The second gap of the optical superlattice 5 cos 2x − 3 cos 6x

An atom on the infinite line has H = −d²/dx² + V with V = 5 cos 2x − 3 cos 6x, of period π, in recoil units. Bound the gap between bands 2 and 3.

Bounds are rounded outwards (lower ones down, upper ones up). Percentages, and bounds on the gap for this V, come from the printed numbers.

V is even, so by Floquet theory gap n lies between the levels aₙ and bₙ that grow out of cos nx and sin nx. Here they are a₂ and b₂, of period π. Subdividing the period proves V ≥ v = −5.83, against −8 from the amplitudes alone.

a₂ is the second level among 1, cos 2x, cos 4x, …, where
V × 1 = 5 cos 2x − 3 cos 6x
V cos 2x = 2.5 + cos 4x − 1.5 cos 8x
V cos 4x = cos 2x + 2.5 cos 6x − 1.5 cos 10x
Twice the mean of f(H − E)g, for f and g up to cos 4x, is the matrix

  [−2E, 5, 0]
  [5, 4 − E, 1]
  [0, 1, 16 − E]

At E = 5.99 its pivots in Gaussian elimination (exact in sign) are −12.0, 0.0968 and −0.319. As two are negative, min–max gives a₂ < 5.99. On the omitted waves H − E ≥ q² + v − E, where q ≥ 6 is the wave number. So the Schur complement is at least the matrix minus Σ uuᵀ/(q² + v − E), with u each wave's column of couplings. For the lower bound take E = 5.88:

omitted | u | denominator
cos 6x | (−3, 0, 2.5) | 36 − 5.83 − 5.88 = 24.29
cos 8x | (0, −1.5, 0) | 64 − 5.83 − 5.88 = 52.29
cos 10x | (0, 0, −1.5) | 100 − 5.83 − 5.88 = 88.29

The entries that change are
(1, 1): −11.76 − 9/24.29 ≈ −12.13052
(1, 3): 0 + 7.5/24.29 ≈ 0.30877
(2, 2): −1.88 − 2.25/52.29 ≈ −1.92303
(3, 3): 10.12 − 6.25/24.29 − 2.25/88.29 ≈ 9.83721

The pivots become −12.1, 0.138 and 0.629. As only one is negative, a₂ ≥ 5.88.

b₂ is the lowest level among sin 2x, sin 4x, sin 6x, …, where
V sin 2x = 4 sin 4x − 1.5 sin 8x
V sin 4x = 4 sin 2x + 2.5 sin 6x − 1.5 sin 10x
V sin 6x = 2.5 sin 4x + 2.5 sin 8x − 1.5 sin 12x
Up to sin 6x the matrix is

  [4 − E, 4, 0]
  [4, 16 − E, 2.5]
  [0, 2.5, 36 − E]

At E = 2.78 its pivots are 1.22, 0.105 and −26.2. As one is negative, b₂ < 2.78. For the lower bound take E = 2.73:

omitted | u | denominator
sin 8x | (−1.5, 0, 2.5) | 64 − 5.83 − 2.73 = 55.44
sin 10x | (0, −1.5, 0) | 100 − 5.83 − 2.73 = 91.44
sin 12x | (0, 0, −1.5) | 144 − 5.83 − 2.73 = 135.44

The entries that change are
(1, 1): 1.27 − 2.25/55.44 ≈ 1.2294
(1, 3): 0 + 3.75/55.44 ≈ 0.0676
(2, 2): 13.27 − 2.25/91.44 ≈ 13.2454
(3, 3): 33.27 − 6.25/55.44 − 2.25/135.44 ≈ 33.1407

The pivots become 1.23, 0.231 and 10.6. As none is negative, b₂ ≥ 2.73.

So 3.1 ≤ a₂ − b₂ ≤ 3.26. With other numbers of waves in each sector:

waves | b₂ | a₂ | uncertainty/gap | time
2 | [2.730, 2.789] | [5.81, 6.07] | 10% | 3 ms
3 | [2.736, 2.773] | [5.88, 5.99] | 4.6% | 3 ms
4 | [2.7390, 2.7418] | [5.904, 5.933] | 1.0% | 3 ms
5 | [2.739233, 2.739255] | [5.90747, 5.90794] | 0.016% | 3 ms
6 | [2.7392348, 2.7392410] | [5.907493, 5.907534] | 0.0015% | 3 ms
7 | [2.73923495, 2.73923523] | [5.9074957, 5.9075006] | 0.00016% | 3 ms

The gap therefore lies in [3.16826047, 3.16826565].

Perturbatively, a₂ − b₂ is about twice the amplitude for scattering from wave number −2 to 2. Keeping only forward steps:
−2 → 0 → 2: 2.5×2.5/4 ≈ 1.563
Twice that is about 3.13, which is 0.988 times the true value.

Changing one amplitude:

amplitude of cos 6x | a₂ − b₂
3 | [1.11, 1.12]
0 | [2.12, 2.13]
−1.5 | [2.64, 2.65]
−3 | [3.16, 3.17]
−6 | [4.10, 4.11]
−9 | [4.84, 4.85]